Where the heavier nuclei go in HeH₄⁵⁺ as a piece of the body-centred cubic lattice

Sites 1–5 are fixed at (0,1,1), (1,0,2), (2,1,1), (3,0,0) and (3,2,2), in units of 2.2/√3. Arrangement I has He on 1; II has He on 2; III has He on 3; IV has He on 4. The other sites hold protons. An electron in ℝ³ has H = −½Δ − Σ Zᵢ/rᵢ in atomic units, Zᵢ being the 5 charges and rᵢ its distances to them. How do I, II, III and IV rank by the ground energy E, and by E + U with the nuclear repulsion U?

Bounds are rounded outwards (lower ones down, upper ones up). Differences and the percentage come from the printed bounds.

First, each one's point group, its repulsion, and the upper bound from an atomic orbital exp(−Zᵢrᵢ) on the best site:
I (Cs): U = 5/2.2 + 2/√(19.36/3) + 3/√(38.72/3) + 4/√(53.24/3) is in [4.84459, 4.84460]. Site 1 feels the potential 1/2.2 + 1/2.54 + 2/4.21 ≈ 1.32, and gives E ≤ −3.32.
II (Cs): U = 6/2.2 + 1/√(19.36/3) + 5/√(38.72/3) + 2/√(53.24/3) is in [4.98743, 4.98744]. Site 2 feels the potential 2/2.2 + 2/3.59 ≈ 1.47, and gives E ≤ −3.46.
III (Cs): U = 7/2.2 + 2/√(19.36/3) + 3/√(38.72/3) + 2/√(53.24/3) is in [5.27892, 5.27893]. Site 3 feels the potential 3/2.2 + 1/2.54 ≈ 1.76, and gives E ≤ −3.75.
IV (C₁): U = 5/2.2 + 1/√(19.36/3) + 5/√(38.72/3) + 3/√(53.24/3) is in [4.77026, 4.77027]. Site 4 feels the potential 1/2.2 + 2/3.59 + 1/4.21 ≈ 1.25, and gives E ≤ −3.24.

By Lieb's monotonicity theorem, E can't fall if none of the 10 distances shrinks. No matching of equal nuclei does that for any two of I, II, III and IV.

Write E = −k²/2. Relative to −½Δ + k²/2, each k/rᵢ has the eigenvalue 1/n on the nth shell of Sturmians (hydrogen orbitals with exponent k) about its site. Raising these to 1/(N+1) past shell N can only strengthen the attraction, and dropping them only weaken it, so finite matrices enclose E (Birman–Schwinger). The table has these enclosures, and how many of the 6 pairs they order.
N | I | II | III | IV | by E | by E+U | time
2 | [−5.56, −2.16] | [−5.56, −2.22] | [−5.56, −2.30] | [−5.56, −2.11] | 0 | 0 | 40 ms
4 | [−4.01, −2.74] | [−4.04, −2.90] | [−4.12, −3.22] | [−3.98, −2.65] | 0 | 0 | 70 ms
6 | [−3.60, −3.05] | [−3.68, −3.25] | [−3.88, −3.60] | [−3.53, −2.99] | 1 | 0 | 0.2 s
9 | [−3.44, −3.24] | [−3.56, −3.41] | [−3.802, −3.708] | [−3.37, −3.16] | 4 | 0 | 2.0 s

N = 9 leaves open I/II, I/IV in E, and I/II, I/III, I/IV, II/III, II/IV, III/IV in E + U. The ground state is invariant under its point group, and the same shells give a floor ρ under the second invariant level. So an invariant Gaussian trial function with variance σ² has Temple's E ≥ ⟨H⟩ − σ²/(ρ − ⟨H⟩).
I: 359 functions (6.1 s) give E ≤ ⟨H⟩ ≤ −3.356948 and σ² ≤ 0.000125; with ρ = −2.64, E(I) ≥ −3.356948 − 0.000125/0.716948 ≥ −3.35713.
II: 359 functions (6.1 s) give E ≤ ⟨H⟩ ≤ −3.499066 and σ² ≤ 0.000126; with ρ = −2.62, E(II) ≥ −3.499066 − 0.000126/0.879066 ≥ −3.49921.
III: 359 functions (6.1 s) give E ≤ ⟨H⟩ ≤ −3.763951 and σ² ≤ 0.000135; with ρ = −2.47, E(III) ≥ −3.763951 − 0.000135/1.293951 ≥ −3.76406.
IV: 565 functions (8.6 s) give E ≤ ⟨H⟩ ≤ −3.281156 and σ² ≤ 0.000107; with ρ = −2.64, E(IV) ≥ −3.281156 − 0.000107/0.641156 ≥ −3.28133.

With the best bounds above, the differences in E are II − III in [0.26474, 0.26500], I − II in [0.14193, 0.14227] and IV − I in [0.07561, 0.07598]. So III < II < I < IV. The widest enclosure is 0.038% of the least difference between III and IV, 0.482621. The differences in E + U are II − I in [0.00056, 0.00092], IV − II in [0.00055, 0.00090] and III − IV in [0.02574, 0.02605]. So I < II < IV < III. I beats IV and II beats IV in spite of more repulsion.